Spectral gap of a quantum graph with nine vertices and 15 wires

The wires are AB, AC, AD, FG, HI of length 1; BD, BE, CG, CH, DF, DI, EF, EH, FI, GI of length 2. The Hamiltonian is −d²/dx², with ψ continuous and outgoing slopes that add up to zero at each vertex, so λ₁ = 0. Bound the gap λ₂. Which wire's length matters most?

Bounds are rounded outwards (lower ones down, upper ones up). Percentages and ratios come from the printed bounds.

No single cut disconnects the graph, so rearrangement compares it with a ring of the same length 25: λ₂ ≥ 4π²/625 ≥ 0.0631.

From above, take ψ linear on each wire, with A = 8, B = 12, C = 0, D = 6, E = 3, F = −5, G = −8, H = −4, I = −7.

wire | ℓ | ∫ψ′² | ∫ψ | ∫ψ²
AB | 1 | 16 | 10 | 304/3
AC | 1 | 64 | 4 | 64/3
AD | 1 | 4 | 7 | 148/3
BD | 2 | 18 | 18 | 168
BE | 2 | 81/2 | 15 | 126
CG | 2 | 32 | −8 | 128/3
CH | 2 | 8 | −4 | 32/3
DF | 2 | 121/2 | 1 | 62/3
DI | 2 | 169/2 | −1 | 86/3
EF | 2 | 32 | −2 | 38/3
EH | 2 | 49/2 | −1 | 26/3
FG | 1 | 9 | −13/2 | 43
FI | 2 | 2 | −12 | 218/3
GI | 2 | 1/2 | −15 | 338/3
HI | 1 | 9 | −11/2 | 31
all | 25 | 809/2 | 0 | 2548/3

Its mean is zero, so λ₂ ≤ (809/2)/(2548/3) = 2427/5096 ≤ 0.4763.

On all such functions, ∫ψ′² − 0.45∫ψ² has the diagonal (2.55, 1.25, 1.25, 1.45, 0.6, 1.45, 1.25, 1.25, 1.45) and the off-diagonals −1.075 for ℓ = 1 and −0.65 for ℓ = 2. Of its pivots 2.55, 0.797, 0.539, −2.70, 0.815, 1.53, 0.669, 0.945, 0.412, one is negative, so these functions' gap exceeds 0.45. The rest of a general ψ vanishes at the vertices, adds its energy without a cross term, and costs at least π²/4. By Cauchy–Schwarz, 1/λ₂ ≤ 1/0.45 + 4/π², so λ₂ ≥ 0.3805. Dividing the wires into equal elements, the same two arguments give:

length | nodes | lower | upper | width/upper | time
1 | 19 | 0.422 | 0.442 | 4.5% | 2 ms
1/2 | 44 | 0.4249 | 0.4296 | 1.1% | 2 ms
1/4 | 94 | 0.4255 | 0.4267 | 0.28% | 5 ms
1/8 | 194 | 0.42569 | 0.42598 | 0.068% | 20 ms

On a wire of length ℓ, a solution of energy k² is fixed by its end values, which allows an exact count. The number of levels below k² is Σ⌊kℓ/π⌋ plus the number of negative Gaussian pivots of the vertex matrix with diagonal Σ cot kℓ and off-diagonals −1/sin kℓ.

Here every kℓ is below π, so only the pivots count.

k | pivots, A to I | count
0.65248 | 3.93, 1.16, 0.752, −5.06, 1.11, 2.17, 0.859, 1.26, 0.00044 | 1
0.65249 | 3.93, 1.16, 0.751, −5.06, 1.11, 2.17, 0.858, 1.26, −3.9×10⁻⁵ | 2

The count alone gives 0.425730 ≤ λ₂ ≤ 0.425744, and its lower bound is 6.7 times the first one.

Shortening a wire cannot lower λ₂. Here each in turn loses a length of 1/2.

wire | trial ψ at its vertices | new λ₂ ≥ | new λ₂ ≤ | change of midpoint
DI | 6, −7 | 0.44883 | 0.44884 | +5.4%
DF | 6, −5 | 0.44186 | 0.44188 | +3.8%
BE | 12, 3 | 0.45518 | 0.45519 | +6.9%
AC | 8, 0 | 0.45793 | 0.45795 | +7.6%
CG | 0, −8 | 0.44003 | 0.44004 | +3.4%
EF | 3, −5 | 0.43536 | 0.43537 | +2.3%
EH | 3, −4 | 0.43352 | 0.43353 | +1.8%
BD | 12, 6 | 0.45578 | 0.45579 | +7.1%
AB | 8, 12 | 0.45895 | 0.45896 | +7.8%
CH | 0, −4 | 0.42849 | 0.42850 | +0.65%
FG | −5, −8 | 0.43993 | 0.43994 | +3.3%
HI | −4, −7 | 0.43521 | 0.43522 | +2.2%
AD | 8, 6 | 0.43549 | 0.43550 | +2.3%
FI | −5, −7 | 0.43583 | 0.43584 | +2.4%
GI | −8, −7 | 0.44245 | 0.44246 | +3.9%

Among these, the largest rise is 7.8%, for AB.